A quantum Hall bilayer at total filling 2/3 of bilayer graphene's N = 2 Landau level, with Yukawa repulsion

Spin-polarized electrons, half in each of two infinite planes, are confined to bilayer graphene's N = 2 Landau level, at total filling ν = 2/3, with no tunnelling. Lengths are in magnetic lengths ℓ, and energies in e²/ℓ. The pair potential is v(r) = exp(−0.3r)/r, with transform v̂(k) = 2π/√(k² + 0.09). The level's form factor is F = 1 − (1/2)x + (1/16)x², with x = k². Between the layers it is v_o = v(√(r² + d²)), for separations d = 0.5, 1.5 and 4. We bound ε, the least interaction energy per particle less the uniform mean field, in this projected model.

Bounds are rounded outwards: lower ones and their terms down, and upper ones (the trial states' energies) up. Gaps and percentages come from the printed numbers.

A particle has on average aₘ ≥ 0 partners of relative angular momentum m in its own layer, and bₘ ≥ 0 in the other. The guiding centres Rⱼ have three nonnegative structure factors s = ⟨|Σⱼσⱼ exp(ik·Rⱼ)|²⟩/N, averaged over angles. In s₊, σ = 1 and the mean density's peak is removed; in s₋, σ = ±1 by layer; and in sₓ, σ flips the layer. With [f] = ∫s f exp(−x/2) dx, x = k² and Laguerre's Lₘ(x),

aₘ = 2/3 − 2(−1)ᵐ + ([Lₘ]₊ + [Lₘ]₋)/2, bₘ = 2/3 + ([Lₘ]₊ − [Lₘ]₋)/2, [Lₘ]ₓ = (−1)ᵐ(2 − bₘ).

The last relation holds because swapping a pair's labels is, by the statistics, swapping its positions. Likewise aₘ = 0 for even m. With U_± = F²(v̂ ± v̂_o)/(8π), ε = ε₀ + ([U₊]₊ + [U₋]₋)/2, where ε₀ = −½∫(U₊ + U₋) exp(−x/2) dx = −0.26310, rounded down. Since s ≥ 0, any W ≤ U has [W] ≤ [U], and any Y ≥ 0 has [Y] ≥ 0. A certificate is a W whose moment the constraints bound from below. Interval arithmetic proves each inequality for all x > 0.

d = 0.5.
W₊ = 0.0348L₀ + 0.0178L₁ + 0.0128L₂ + 0.0055L₄ + 0.00035L₅ = 0.07125 − 0.06715x + 0.0493x²/2 − 0.0255x³/6 + 0.00725x⁴/24 − 0.00035x⁵/120 ≤ U₊
W₋ = 0.0333L₀ + 0.0178L₁ + 0.012L₂ + 0.0051L₄ + 0.00035L₅ = 0.06855 − 0.06395x + 0.0461x²/2 − 0.0239x³/6 + 0.00685x⁴/24 − 0.00035x⁵/120 ≤ U₋
Y = 0.0001L₀ ≥ 0

x | 0.5 | 1 | 2.2 | 3.2 | 5.3 | 8.4 | 8.8 | 15
U₊ | 0.3207 | 0.1207 | 0.0100 | 0.0003 | 0.0016 | 0.1549 | 0.2130 | 4.208
W₊ | 0.0433 | 0.0248 | 0.0045 | 0.0002 | 0.0012 | 0.1095 | 0.1506 | 3.345
U₋ | 0.0608 | 0.0308 | 0.0036 | 0.0001 | 0.0008 | 0.0964 | 0.1347 | 3.153
W₋ | 0.0419 | 0.0239 | 0.0035 | −0.0016 | −0.0029 | 0.0959 | 0.1340 | 3.086
Y | 0.0001 | 0.0001 | 0.0001 | 0.0001 | 0.0001 | 0.0001 | 0.0001 | 0.0001

So [W₊]₊ + [W₋]₋ − [Y]ₓ = 0.1342 − 0.1425ν + 0.0016b₀ + 0.0356a₁ + 0.0008b₂ + 0.0004b₄ + 0.0007a₅, and ε ≥ −0.26310 + 0.01960 = −0.24350.

d = 1.5.
W₊ = 0.0459L₀ + 0.0236L₁ + 0.0153L₂ + 0.0058L₄ + 0.00045L₅ = 0.09105 − 0.07965x + 0.0546x²/2 − 0.0277x³/6 + 0.00805x⁴/24 − 0.00045x⁵/120 ≤ U₊
W₋ = 0.0452L₀ + 0.0236L₁ + 0.0152L₂ + 0.0058L₄ + 0.00045L₅ = 0.09025 − 0.07945x + 0.0545x²/2 − 0.0277x³/6 + 0.00805x⁴/24 − 0.00045x⁵/120 ≤ U₋
Y = 0.0001L₀ ≥ 0

x | 0.5 | 1 | 2.2 | 2.3 | 2.5 | 4 | 7.4 | 7.8
U₊ | 0.2511 | 0.0916 | 0.0075 | 0.0058 | 0.0033 | 0 | 0.0485 | 0.0736
W₊ | 0.0575 | 0.0344 | 0.0065 | 0.0052 | 0.0032 | −0.0042 | 0.0484 | 0.0731
U₋ | 0.1305 | 0.0599 | 0.0061 | 0.0048 | 0.0028 | 0 | 0.0469 | 0.0714
W₋ | 0.0568 | 0.0338 | 0.0059 | 0.0046 | 0.0025 | −0.0050 | 0.0463 | 0.0709
Y | 0.0001 | 0.0001 | 0.0001 | 0.0001 | 0.0001 | 0.0001 | 0.0001 | 0.0001

So [W₊]₊ + [W₋]₋ − [Y]ₓ = 0.17 − 0.1821ν + 0.0008b₀ + 0.0472a₁ + 0.0001b₂ + 0.0009a₅, and ε ≥ −0.26310 + 0.02430 = −0.23880.

d = 4.
W₊ = 0.0471L₀ + 0.0244L₁ + 0.0155L₂ + 0.0058L₄ + 0.00045L₅ = 0.09325 − 0.08085x + 0.0548x²/2 − 0.0277x³/6 + 0.00805x⁴/24 − 0.00045x⁵/120 ≤ U₊
W₋ = W₊ ≤ U₋

x | 0.5 | 1 | 2 | 2.4 | 4 | 7.7 | 9 | 15
U₊ | 0.1996 | 0.0769 | 0.0108 | 0.0041 | 0 | 0.0656 | 0.2024 | 3.681
W₊ | 0.0591 | 0.0355 | 0.0095 | 0.0040 | −0.0052 | 0.0652 | 0.1987 | 3.597
U₋ | 0.1820 | 0.0746 | 0.0108 | 0.0040 | 0 | 0.0656 | 0.2024 | 3.681

So [W₊]₊ + [W₋]₋ = 0.1742 − 0.1865ν + 0.0488a₁ + 0.0009a₅, and ε ≥ −0.26310 + 0.02493 = −0.23817.

Upper bounds come from Hartree–Fock states. In a coherent one every electron is in the layers' even superposition, and in a staggered one each layer has its own shifted copy of the pattern. Three crystals that converged poorly are left out.

State | d = 0.5 | d = 1.5 | d = 4
coherent uniform occupation | −0.1468 | −0.1201 | −0.0968
coherent stripes | −0.1901 (period 4.6) | −0.1560 (period 4.6) | −0.1247 (period 4.5)
coherent triangular Wigner crystal | −0.1990 (of holes) | −0.1632 (of holes) | −0.1305 (of holes)
coherent triangular crystal of 2-particle bubbles | −0.1882 (of holes) | −0.1549 (of holes) | −0.1232 (of holes)
coherent triangular crystal of 3-particle bubbles | −0.1717 (of holes) | −0.1422 (of holes) | −0.1131 (of holes)
staggered stripes | −0.1879 (period 5.2) | −0.1850 (period 4.6) | −0.1845 (period 4.5)
staggered triangular Wigner crystal | −0.2062 | −0.2060 | −0.2059
staggered square Wigner crystal | −0.2055 | −0.2044 | −0.2041
staggered square crystal of 2-particle bubbles | −0.1922 | −0.1796 | −0.1739

Optimized lower bounds follow, first from the pair constraints up to a given m, and last with one group of them left out.

Constraints | d = 0.5 | d = 1.5 | d = 4 | Time
s ≥ 0 alone | −0.2631 | −0.2631 | −0.2631 | –
m ≤ 1 | −0.2626 | −0.2624 | −0.2624 | 0.07 s
m ≤ 3 | −0.2552 | −0.2519 | −0.2511 | 0.2 s
m ≤ 5 | −0.2431 | −0.2384 | −0.2381 | 0.1 s
m ≤ 7 | −0.2424 | −0.2372 | −0.2367 | 0.2 s
m ≤ 11 | −0.2418 | −0.2368 | −0.2362 | 0.4 s
m ≤ 15 | −0.2417 | −0.2364 | −0.2357 | 0.5 s
m ≤ 19 | −0.2417 | −0.2364 | −0.2357 | 0.8 s
m ≤ 19 without the statistics' zeros | −0.2420 | −0.2378 | −0.2373 | –
m ≤ 18 without aₘ ≥ 0 | −0.2603 | −0.2601 | −0.2601 | –
m ≤ 19 without bₘ ≥ 0 | −0.2428 | −0.2366 | −0.2357 | –
m ≤ 19 without sₓ ≥ 0 | −0.2417 | −0.2364 | −0.2357 | –

With gaps relative to the best trial energy:
At d = 0.5, −0.2417 ≤ ε ≤ −0.2062 (17%).
At d = 1.5, −0.2364 ≤ ε ≤ −0.2060 (15%).
At d = 4, −0.2357 ≤ ε ≤ −0.2059 (14%).

The first amplitudes at the relaxations' optima are uncertified, and 0 means under 0.0005.

m | 0 | 1 | 2 | 3 | 4 | 5 | 6 | 7
pseudopotential Vₘ in a layer | 0.397 | 0.272 | 0.199 | 0.127 | 0.109 | 0.0756 | 0.0588 | 0.0475
d = 0.5, Vₘ across | 0.297 | 0.215 | 0.160 | 0.117 | 0.0922 | 0.0715 | 0.0569 | 0.0464
d = 0.5, aₘ | 0 | 0 | 0 | 1.27 | 0 | 2.15 | 0 | 2.24
d = 0.5, bₘ | 0 | 1.51 | 0 | 2.98 | 0 | 0 | 0 | 0
d = 1.5, Vₘ across | 0.173 | 0.135 | 0.107 | 0.0851 | 0.0691 | 0.0568 | 0.0472 | 0.0398
d = 1.5, aₘ | 0 | 0 | 0 | 1.47 | 0 | 0.85 | 0 | 4.98
d = 1.5, bₘ | 0 | 1.29 | 1.07 | 1.80 | 0 | 0 | 0 | 0
d = 4, Vₘ across | 0.0513 | 0.0443 | 0.0385 | 0.0335 | 0.0294 | 0.0259 | 0.0229 | 0.0204
d = 4, aₘ | 0 | 0 | 0 | 1.23 | 0 | 1.68 | 0 | 4.26
d = 4, bₘ | 0 | 0.91 | 2.75 | 0.01 | 0 | 0 | 0 | 0.74